O(3) quantum rotors on the rectangular lattice

Each site of the infinite rectangular lattice has a unit vector n with 3 components, whose squared angular momentum L² has levels l(l + 1). A site has 2 horizontal bonds and 2 vertical bonds.
H = ½ Σ L_i² − (3/2) Σ_horizontal n_i·n_j − 3 Σ_vertical n_i·n_j.
Bound the ground-state energy per site, e.

Bounds are rounded outwards (lower ones down, upper ones up). Gaps come from the printed bounds.

Write the coupling as −(9/2)n·γn, where the matrix γ has 1/6 on horizontal bonds and 1/3 on vertical bonds. Then −1 ≤ γ ≤ 1, and dropping L² gives e ≥ −9/2. Next give each bond the share |γ_ij| of its ends' kinetic energy. Its ground state is rotation invariant, and there it is |γ_ij| times the pendulum L² − 9 cos θ, with cos θ = n_i·n_j, which is tridiagonal on the zonal harmonics C_l, since cos θ C_l = ((l + 1)C_(l+1) + l C_(l−1))/(2l + 1). Its off-diagonal entries are negative, so putting any positive numbers in place of the C_l bounds it by the least ratio of a row's value to its C_l. Successive ratios C_l/C_(l−1) = 0.586, 0.36, 0.235, 0.163, 0.135, 1, 1, … give at least −5.281. The shares add up to ½ per site, so e ≥ −2.641.

Completing a square gives L_i² ≥ div F_i − F_i² for any tangent field F_i. For a matrix B = b(γ), let F_i be the part of (Bn)_i tangent to the sphere, and s = n_i·(Bn)_i. Then L_i² ≥ 2(B_ii − s) + s² − (Bn)_i², and s² − 2s ≥ −1. What is left of H is a quadratic form in unit vectors, which its extreme eigenvalue bounds, so
e ≥ tr b − 1/2 − ½ max(b² + 9γ),
with the trace taken per site and the maximum over −1 ≤ γ ≤ 1. Closed walks, with steps u = 1/6 and v = 1/3, give tr γ² = 2u² + 2v² = 5/18, tr γ⁴ = 6u⁴ + 24u²v² + 6v⁴ = 11/72 and tr γ⁶ = 20u⁶ + 180u⁴v² + 180u²v⁴ + 20v⁶ ≈ 0.105, while tr γ = tr γ³ = tr γ⁵ = 0.
b = 2.43 − 1.85γ has tr b = 2.43 and b² + 9γ = 5.9049 + 0.009γ + 3.4225γ² ≤ 9.337, so e ≥ −2.739.
b = 2.97 − 1.8γ − 0.89γ² has tr b ≈ 2.72278 and b² + 9γ = 8.8209 − 1.692γ − 2.0466γ² + 3.204γ³ + 0.7921γ⁴ ≤ 9.079, so e ≥ −2.317.
b = 3 − 1.5γ − 0.8γ² − 0.54γ³ has tr b ≈ 2.77778 and b² + 9γ = 9 − 2.55γ² − 0.84γ³ + 2.26γ⁴ + 0.864γ⁵ + 0.2916γ⁶ ≤ 9.026, so e ≥ −2.236.
The spherical model's b = √(9 − 9γ) has tr b ≥ 2.8612 by Gauss quadrature, so e ≥ −2.139, which is the spin-wave energy less 1/2.

From above, independent rotors with |ψ|² = exp(κ cos θ) have ⟨cos θ⟩ = m(κ) = coth κ − 1/κ and energy ¼κm − (9/2)m². At κ = 5.4, m = 0.81486 and e ≤ −1.887. If |ψ|² is the distribution of the directions of correlated Gaussian vectors, the bound is only −1.430.

The table collects the lower bounds, by the degree of b. Gaps to −1.887 are relative to the best trial state's |e|, 1.887.
method | e ≥ | gap | seconds
single bonds | −2.641 | 40% | –
degree 1 | −2.739 | 45% | 0.005
degree 2 | −2.317 | 23% | 0.007
degree 3 | −2.236 | 18% | 0.006
degree 5 | −2.169 | 15% | 0.02
degree 8 | −2.149 | 14% | 0.05
square root | −2.139 | 13% | 0.06
So −2.139 ≤ e ≤ −1.887. Second-order perturbation theory gives −(9/4 + 9)/6 ≈ −1.875, above a trial state. Spin waves give −9/2 + 2.861 ≈ −1.64, above a trial state.
The structure factor S(k) averages to n² = 1 over the zone. For k ≠ 0, reflection positivity caps each component's susceptibility at 1/ε, with ε = 9(1 − γ(k)), and its double commutator with H is 2/3. So S(k) ≤ ½√(6/ε), whose average is at most ½√6 × 0.437. The rest, at least 0.46, must sit at k = 0, which proves long-range order.

With N components, the coupling scaled as N(N − 1), and the better lower bound's gap relative to the size of the upper bound:
N | factor | e ≥ (bonds) | e ≥ (square root) | e ≤ | state | gap
2 | 1/3 | −0.922 | −0.800 | −0.693 | product | 15%
5 | 10/3 | −8.51 | −6.56 | −5.84 | product | 12%
9 | 12 | −29.97 | −22.36 | −20.03 | product | 12%
16 | 40 | −98.76 | −72.41 | −67.57 | Gaussian | 7.2%
32 | 496/3 | −405.50 | −293.87 | −283.97 | Gaussian | 3.5%